Is there a gap in a qutrit chain with the moves 02 ↔ 20 and 12 ↔ 21?

Each site of an infinite chain has the states |0⟩, |1⟩, |2⟩, and H = Σhᵢ, where hᵢ acts on 2 consecutive sites as P₁ + P₂ + P₃, with orthogonal projectors on
P₁: |02⟩ − 2|20⟩
P₂: 3|12⟩ − 2|21⟩
P₃: |11⟩
Bound Δ, the infimum of the positive spectrum over all finite defects and domain walls between zero-energy states.

All bounds are rounded outwards (lower ones down, upper ones up). The percentage width comes from the printed bounds, as does the factor after “at least”, which is rounded down.

The moves conserve the counts N(1) and N(2). Up to period 3, the repeating patterns on which no term acts are 0, 2, 01 and 001.

Upper bounds. H maps a finite defect in such patterns only to other shapes and positions of it, and any positive level among these is at least Δ (z is the Bloch phase per step, tried at ±1). A search of hundreds of defects for low levels gave these examples:
- …000 2 000… only hops, in steps of 1. On it 5H = 5 − 2z − 2z⁻¹. At z = 1 this is 1/5.
- …222 1 222… only hops, in steps of 1. On it 13H = 13 − 6z − 6z⁻¹. At z = 1 this is 1/13.
- …0101 2 0101… and …1010 2 1010… form a closed class, which travels in steps of 2. On it 65H = [[97,−30−26z⁻¹], [−30−26z,33]]. At z = 1 the lowest level is (65 − 8√65)/65 ≤ 0.00772213.

On 3 sites, h₁+h₂ splits the strings on which it acts into connected classes:
002 020 200 (and 1 more with this spectrum): [[1,−2,0], [−2,5,−2], [0,−2,4]]/5, eigenvalues 0, 3/5, 7/5
011 (and 1 more with this spectrum): 1
012 021 201: [[45,−30,0], [−30,33,−26], [0,−26,52]]/65, characteristic polynomial x(65x² − 130x + 61), eigenvalues 0, (65 − 2√65)/65, (65 + 2√65)/65
102 120 210: [[13,−26,0], [−26,97,−30], [0,−30,20]]/65, characteristic polynomial x(65x² − 130x + 29), eigenvalues 0, (65 − 6√65)/65, (65 + 6√65)/65
111: 2
112 121 211: [[22,−6,0], [−6,13,−6], [0,−6,17]]/13, eigenvalues 7/13, 19/13, 2
122 212 221: [[9,−6,0], [−6,13,−6], [0,−6,4]]/13, eigenvalues 0, 7/13, 19/13

Lower bounds. Let εₘ be the least nonzero level of m consecutive terms with open ends. Terms more than 1 apart commute, so their products are ≥ 0, and ‖h‖ ≤ 1. Squaring the block and adding its translates, as Knabe did, then gives Δ ≥ (mεₘ − 1)/(m − 1), which no length below makes positive. More flexibly, a semidefinite program makes Σᵢⱼhᵢhⱼ/(m − |i − j|) − γΣhᵢ/m + Y⊗1 − 1⊗Y ≥ 0 on the block, where Y acts on the excited states of m − 1 terms, within each class of strings that they connect. Over all translates Y cancels and only distant products are missing, so H² ≥ γH and Δ ≥ γ.
m | largest matrix | εₘ ≥ | in the class of | unknowns in Y | γ | seconds
2 | 3 | 0.2557 | 102 | 3 | none | 0.02
3 | 6 | 0.1415 | 1022 | 24 | 0.00662 | 0.1
4 | 10 | 0.0895 | 10222 | 146 | 0.00772211 | 0.3
5 | 20 | 0.0624 | 102222 | – | not run | 0.09
6 | 35 | 0.0469 | 1022222 | – | not run | 0.2
7 | 70 | 0.0372 | 10222222 | – | not run | 0.6

What mattered at m = 4. Each version of that inequality is limited by a worst block state (uncertified), whose products at distance 0, 1, … add up to about the best γ, in units of its energy. With Y = 0 it has 15, 38, 35, 12% of its energy on successive terms, whereas Y forces equal shares.
version | % of its energy in the leading parts of h | products by distance | γ
Y = 0 | P₂: 50, P₁: 50 | 1.000, −1.215, 0.002, 0.0001 | none
no products beyond distance 1 | P₂: 60, P₁: 40 | 1.0000, −0.9997 | 0.000264
full | P₁: 50, P₂: 50 | 1.0000, −0.9923, ≈0, ≈0 | 0.00772211

So 0.00772211 ≤ Δ ≤ 0.00772213, a width of under 0.001% of the upper bound. The level ε₇ exceeds Δ by a factor of at least 4.8.